The zero-point energy of springs on a graph of six sites and six bonds

Each site has a position x and a momentum p = −i∂/∂x. Enclose the lowest eigenvalue E₀ of
  (a) 2H = Σ pᵢ² + 4x₁² + 3x₂² + 4x₃² + 4x₄² + 4x₅² + 4x₆² + (x₁ − x₂)² + (x₂ − x₃)² + (x₂ − x₄)² + (x₂ − x₅)² + (x₄ − x₅)² + 3(x₅ − x₆)²
  (b) 2H = Σ pᵢ² + 3x₁² + 3x₂² + 3x₃² + 3x₄² + 3x₅² + 3x₆² + (x₁ − x₂)² + (x₂ − x₃)² + 2(x₂ − x₄)² + (x₂ − x₅)² + 2(x₄ − x₅)² + (x₅ − x₆)²

Bounds are rounded outwards (lower ones down, upper ones up), and the rounded matrix W has its diagonal lowered where the proof needs it. Percentages come from the rounded numbers as printed.

(a) The potential is xᵀKx/2, with K = [[5, −1, 0, 0, 0, 0], [−1, 7, −1, −1, −1, 0], [0, −1, 5, 0, 0, 0], [0, −1, 0, 6, −1, 0], [0, −1, 0, −1, 9, −3], [0, 0, 0, 0, −3, 7]]. Dropping the springs gives E₀ ≥ 5 + √3/2 ≥ 5.8660, and a product of Gaussians gives E₀ ≤ ½Σ√Kᵢᵢ = 3/2 + √5 + √6/2 + √7 ≤ 7.6066. The exact answer is ½ tr √K, so let W be a rounded, symmetric √K. With A = ∇ + Wx and R = K − W², 2H = A†·A + ΣWᵢᵢ + xᵀRx. If R is diagonally dominant then R ⪰ 0, and ½ tr W is a lower bound. The energy of the state exp(−xᵀWx/2) exceeds that by ¼ tr(RW⁻¹), which is at most (tr R)/(4w) if W ⪰ w > 0.

Take W = [[2.1, −0.2, 0, 0, 0, 0], [−0.2, 2.5, −0.2, −0.2, −0.2, 0], [0, −0.2, 2.1, 0, 0, 0], [0, −0.2, 0, 2.3, −0.2, 0], [0, −0.2, 0, −0.2, 2.8, −0.5], [0, 0, 0, 0, −0.5, 2.4]].
Then R = [[0.55, −0.08, −0.04, −0.04, −0.04, 0], [−0.08, 0.59, −0.08, −0.08, 0.02, −0.1], [−0.04, −0.08, 0.55, −0.04, −0.04, 0], [−0.04, −0.08, −0.04, 0.63, −0.02, −0.1], [−0.04, 0.02, −0.04, −0.02, 0.83, −0.4], [0, −0.1, 0, −0.1, −0.4, 0.99]], whose diagonal dominates by 0.35, 0.23, 0.35, 0.35, 0.31, 0.39. So E₀ ≥ 7.1. Gershgorin's discs give w = 1.7, and E₀ ≤ 7.1 + 4.14/(4·1.7) = 2621/340 ≤ 7.7089, which does not improve on the earlier upper bound.

Take W = [[2.15, −0.2, 0, 0, 0, 0], [−0.2, 2.5, −0.2, −0.2, −0.2, 0], [0, −0.2, 2.15, 0, 0, 0], [0, −0.2, 0, 2.35, −0.2, 0], [0, −0.2, 0, −0.2, 2.9, −0.55], [0, 0, 0, 0, −0.55, 2.5]].
Then R = [[0.3375, −0.07, −0.04, −0.04, −0.04, 0], [−0.07, 0.59, −0.07, −0.07, 0.04, −0.11], [−0.04, −0.07, 0.3375, −0.04, −0.04, 0], [−0.04, −0.07, −0.04, 0.3975, 0.01, −0.11], [−0.04, 0.04, −0.04, 0.01, 0.2075, −0.03], [0, −0.11, 0, −0.11, −0.03, 0.4475]], whose diagonal dominates by 0.1475, 0.23, 0.1475, 0.1275, 0.0475, 0.1975. So E₀ ≥ 7.275. Gershgorin's discs give w = 1.7, and E₀ ≤ 7.275 + 2.3175/(4·1.7) = 4143/544 ≤ 7.6159, which does not improve on the earlier upper bound.

Hence 7.275 ≤ E₀ ≤ 7.6066, a gap of 19% of the upper bound on what the springs add (7.6066 − 5.866 = 1.7406). Numerically (uncertified) E₀ ≈ 7.5131, so the lower bound has 72% of the slack.

(b) Now K = [[4, −1, 0, 0, 0, 0], [−1, 8, −1, −2, −1, 0], [0, −1, 4, 0, 0, 0], [0, −2, 0, 7, −2, 0], [0, −1, 0, −2, 7, −1], [0, 0, 0, 0, −1, 4]]. Without springs, E₀ ≥ 3√3 ≥ 5.1961, and a product of Gaussians gives E₀ ≤ ½Σ√Kᵢᵢ = 3 + √2 + √7 ≤ 7.0600.

Take W = [[1.9, −0.2, 0, 0, 0, 0], [−0.2, 2.7, −0.2, −0.4, −0.2, 0], [0, −0.2, 1.9, 0, 0, 0], [0, −0.4, 0, 2.5, −0.4, 0], [0, −0.2, 0, −0.4, 2.5, −0.2], [0, 0, 0, 0, −0.2, 1.9]].
Then R = [[0.35, −0.08, −0.04, −0.08, −0.04, 0], [−0.08, 0.43, −0.08, 0, −0.12, −0.04], [−0.04, −0.08, 0.35, −0.08, −0.04, 0], [−0.08, 0, −0.08, 0.43, −0.08, −0.08], [−0.04, −0.12, −0.04, −0.08, 0.51, −0.12], [0, −0.04, 0, −0.08, −0.12, 0.35]], whose diagonal dominates by 0.11, 0.11, 0.11, 0.11, 0.11, 0.11. So E₀ ≥ 6.7. Gershgorin's discs give w = 1.7, and E₀ ≤ 6.7 + 2.42/(4·1.7) = 2399/340 ≤ 7.0559.

Take W = [[1.96, −0.22, −0.02, −0.02, −0.02, 0], [−0.22, 2.74, −0.22, −0.4, −0.22, −0.02], [−0.02, −0.22, 1.96, −0.02, −0.02, 0], [−0.02, −0.4, −0.02, 2.56, −0.4, −0.02], [−0.02, −0.22, −0.02, −0.4, 2.56, −0.22], [0, −0.02, 0, −0.02, −0.22, 1.96]].
Then R = [[0.1088, 0.0172, 0.0292, −0.006, 0.0336, −0.0092], [0.0172, 0.1868, 0.0172, 0.0228, −0.0072, 0.0376], [0.0292, 0.0172, 0.1088, −0.006, 0.0336, −0.0092], [−0.006, 0.0228, −0.006, 0.1252, −0.0452, −0.0056], [0.0336, −0.0072, 0.0336, −0.0452, 0.1888, −0.018], [−0.0092, 0.0376, −0.0092, −0.0056, −0.018, 0.1092]], whose diagonal dominates by 0.0136, 0.0848, 0.0136, 0.0396, 0.0512, 0.0296. So E₀ ≥ 6.87. Gershgorin's discs give w = 1.66, and E₀ ≤ 6.87 + 0.8276/(4·1.66) ≤ 6.9947.

Hence 6.87 ≤ E₀ ≤ 6.9947, a gap of 6.9% of the upper bound on what the springs add (6.9947 − 5.1961 = 1.7986). Numerically E₀ ≈ 6.9615, so the lower bound has 73% of the slack.